Umbrella motion of selenoformamide

Let x measure the pyramidal distortion at N in selenoformamide (SMILES NC=[Se]), as mass-weighted distance from planarity along a relaxed path, in units of 0.63 √u Å. In cm⁻¹, on the whole line,

H = −42.5 d²/dx² + V, V = 754x² + 385x⁴.

V was fitted to MP2/def2-TZVPP energies for |x| ≤ 1.3 (rms error 5 cm⁻¹); the rounded numbers define H. Bound the lowest even and odd levels, E₀ and E₁, and their difference δ. All claims are about this model, not about experiment.

Bounds, including derived ones and any figure marked "at most", are rounded outwards (lower ones down, upper ones up). Widths, ratios and the percentage come from the printed numbers.

V has a single minimum, at x = 0, with harmonic quantum 358.0. A tangent to V as a function of x² is an oscillator that lies under it:

V ≈ −3.85 + 831x² + 385(x² − 0.1)².

Dropping the last term gives E₀ ≥ 184.07, from −3.850 + √(42.5·831). That falls short of the best upper bound below by 4.6% of the zero-point energy, 192.9. The tangent at x² = 0.3 gives E₁ ≥ 579.15, from −34.650 + 3√(42.5·985).

Bazley and Fox keep part of what was dropped: R² ≥ RPR for any projector P. For that take

V = −2217.6 + 2602x² + 385(x² − 2.4)².

Its oscillator has states |n⟩ at −2217.6 + 332.543(2n + 1), and R = x² − 2.4 has ⟨n|R|n⟩ = 0.06390(2n + 1) − 2.4 and ⟨n + 2|R|n⟩ = 0.06390√((n + 1)(n + 2)). The rest of V is 385R². With P on the first N states of a given parity, only finitely many levels move. For N = 1, R|0⟩ = −2.336|0⟩ + 0.09037|2⟩, so the even block is

[216.03, −81.28; −81.28, −551.74],

with lowest eigenvalue at least −560.3; the first unmoved even level is 775.3. The smaller of the two bounds E₀, and is still below the tangent bound. Upper ends in the table are Ritz values in the same N + 1 states.

N | E₀ | E₁ | δ | width/final δ | time
1 | [−561, 195] | [88, 605] | [−107, 1166] | 3.1 | 8 ms
2 | [192.71, 192.87] | [601.48, 601.61] | [408.61, 408.90] | 0.00071 | 7 ms
3 | [192.835, 192.853] | [601.483, 601.575] | [408.63, 408.74] | 0.00027 | 6 ms
4 | [192.85179, 192.85251] | [601.5716, 601.5740] | [408.7190, 408.7223] | 8.1×10⁻⁶ | 7 ms
5 | [192.85248939, 192.85249021] | [601.573823, 601.573846] | [408.72133, 408.72136] | 7.3×10⁻⁸ | 7 ms

The two brackets separate at N = 2. At N = 2 the lower bound on E₀ is off by at most 0.15 and the upper one by at most 0.018. The last row also gives E₂ in [1051.1899, 1051.1935] and E₃ in [1533.6949, 1533.6979]. So the fundamental of selenoformamide is 1.142 times the harmonic one, and the next spacing, in [449.6160, 449.6197], is provably larger than δ.

With the same V and other masses, and R chosen afresh for each:

change | kinetic coefficient | N | E₀ | δ | lower end/408.72133
D for H on N | 24.7 | 6 | [144.774, 144.775] | [303.79, 303.80] | 0.743
T for H on N | 18.6 | 6 | [124.770, 124.771] | [260.58, 260.59] | 0.638

Gaps and ratios use the printed bounds unless stated. Intermediate decimals and uncertified values are each rounded from full precision. The final bounds are the row N = 5, and the worked block is the row N = 1.